The Jordan–Wigner solution of the transverse-field Ising model on a square

Each site has a spin ½ with Pauli matrices X, Y, Z, and a string is a product of these. Enclose the lowest eigenvalue E₀ of
  (a) H = −3X₁X₂ + 2X₂X₃ − 2X₃X₄ + 2X₁X₄ − 3Z₁ − 3Z₂ − 3Z₃ − 3Z₄
  (b) H = −2X₁X₂ − 2X₂X₃ − 2X₃X₄ − 2X₁X₄ − 3Z₁ − 3Z₂ − 3Z₃ − 3Z₄

Bounds, including intermediate ones, are rounded outwards (lower ones down, upper ones up). Percentages come from the rounded numbers as printed.

(a) Let aⱼ = Z₁⋯Zⱼ₋₁Xⱼ and bⱼ = Z₁⋯Zⱼ₋₁Yⱼ, which all anticommute and square to 1. The parity Π = Z₁Z₂Z₃Z₄ commutes with H. Then X₁X₂ = ia₂b₁, X₂X₃ = ia₃b₂, X₃X₄ = ia₄b₃, X₁X₄ = −ia₁b₄Π, Z₁ = −ia₁b₁, Z₂ = −ia₂b₂, Z₃ = −ia₃b₃, Z₄ = −ia₄b₄. So H = Σ Mⱼₖ iaⱼbₖ in each sector. Rotating the a's and the b's separately makes M diagonal, so the levels are Σ ±ε over its singular values ε. The level −Σε has Π = sign det M, and each change of a sign flips Π.

For Π = 1, M = [[3, 0, 0, −2], [−3, 3, 0, 0], [0, 2, 3, 0], [0, 0, −2, 3]] and MMᵀ = [[13, −9, 0, −6], [−9, 18, 6, 0], [0, 6, 13, −6], [−6, 0, −6, 13]], with characteristic polynomial x⁴ − 57x³ + 1020x² − 6049x + 11025. Its roots x = ε² give
  1.88 < ε < 1.89, where it goes from about 27 to −2.8
  2.33 < ε < 2.34, where it goes from about −3.7 to 26
  4.61 < ε < 4.62, where it goes from about 28 to −113
  5.16 < ε < 5.17, where it goes from about −264 to 6.6
As det M = 105, no mode need be excited. The lowest level is at least −1.89 − 2.34 − 4.62 − 5.17 = −14.02 and at most −13.980.

For Π = −1, M = [[3, 0, 0, 2], [−3, 3, 0, 0], [0, 2, 3, 0], [0, 0, −2, 3]] and MMᵀ = [[13, −9, 0, 6], [−9, 18, 6, 0], [0, 6, 13, −6], [6, 0, −6, 13]], with characteristic polynomial x⁴ − 57x³ + 1020x² − 6049x + 3249. Its roots x = ε² give
  0.77 < ε < 0.78, where it goes from about 9.4 to −66
  3.51 < ε < 3.52, where it goes from about −6.3 to 36
  3.93 < ε < 3.94, where it goes from about 37 to −11
  5.34 < ε < 5.35, where it goes from about −312 to 322
As det M = 57, the lowest mode must be excited. The lowest level is at least −3.52 − 3.94 − 5.35 + 0.77 = −12.04 and at most −12.000.

So −14.020 ≤ E₀ ≤ −13.980, and the ground state has Π = 1. The term-by-term bound, −21, is 50% deeper than this lower bound.

(b) For Π = 1, M = [[3, 0, 0, 2], [−2, 3, 0, 0], [0, −2, 3, 0], [0, 0, −2, 3]] and MMᵀ = [[13, −6, 0, 6], [−6, 13, −6, 0], [0, −6, 13, −6], [6, 0, −6, 13]], with characteristic polynomial x⁴ − 52x³ + 870x² − 5044x + 9409 = (x² − 26x + 97)². Its roots x = ε² give
  ε² = 13 − 6√2, so 2.124 < ε < 2.125, twice
  ε² = 13 + 6√2, so 4.635 < ε < 4.636, twice
As det M = 97, no mode need be excited. The lowest level is at least −2.125 − 2.125 − 4.636 − 4.636 = −13.522 and at most −13.518.

For Π = −1, M = [[3, 0, 0, −2], [−2, 3, 0, 0], [0, −2, 3, 0], [0, 0, −2, 3]] and MMᵀ = [[13, −6, 0, −6], [−6, 13, −6, 0], [0, −6, 13, −6], [−6, 0, −6, 13]], with characteristic polynomial x⁴ − 52x³ + 870x² − 5044x + 4225 = (x − 25)(x − 13)²(x − 1). Its roots x = ε² give
  ε² = 25, so ε = 5
  ε² = 13, so ε = √13, twice
  ε² = 1, so ε = 1
As det M = 65, the lowest mode must be excited. The lowest level is −√13 − √13 − 5 + 1 = −4 − 2√13 ≈ −11.2111.

So −13.522 ≤ E₀ ≤ −13.518, and the ground state has Π = 1. The term-by-term bound, −20, is 48% deeper than this lower bound.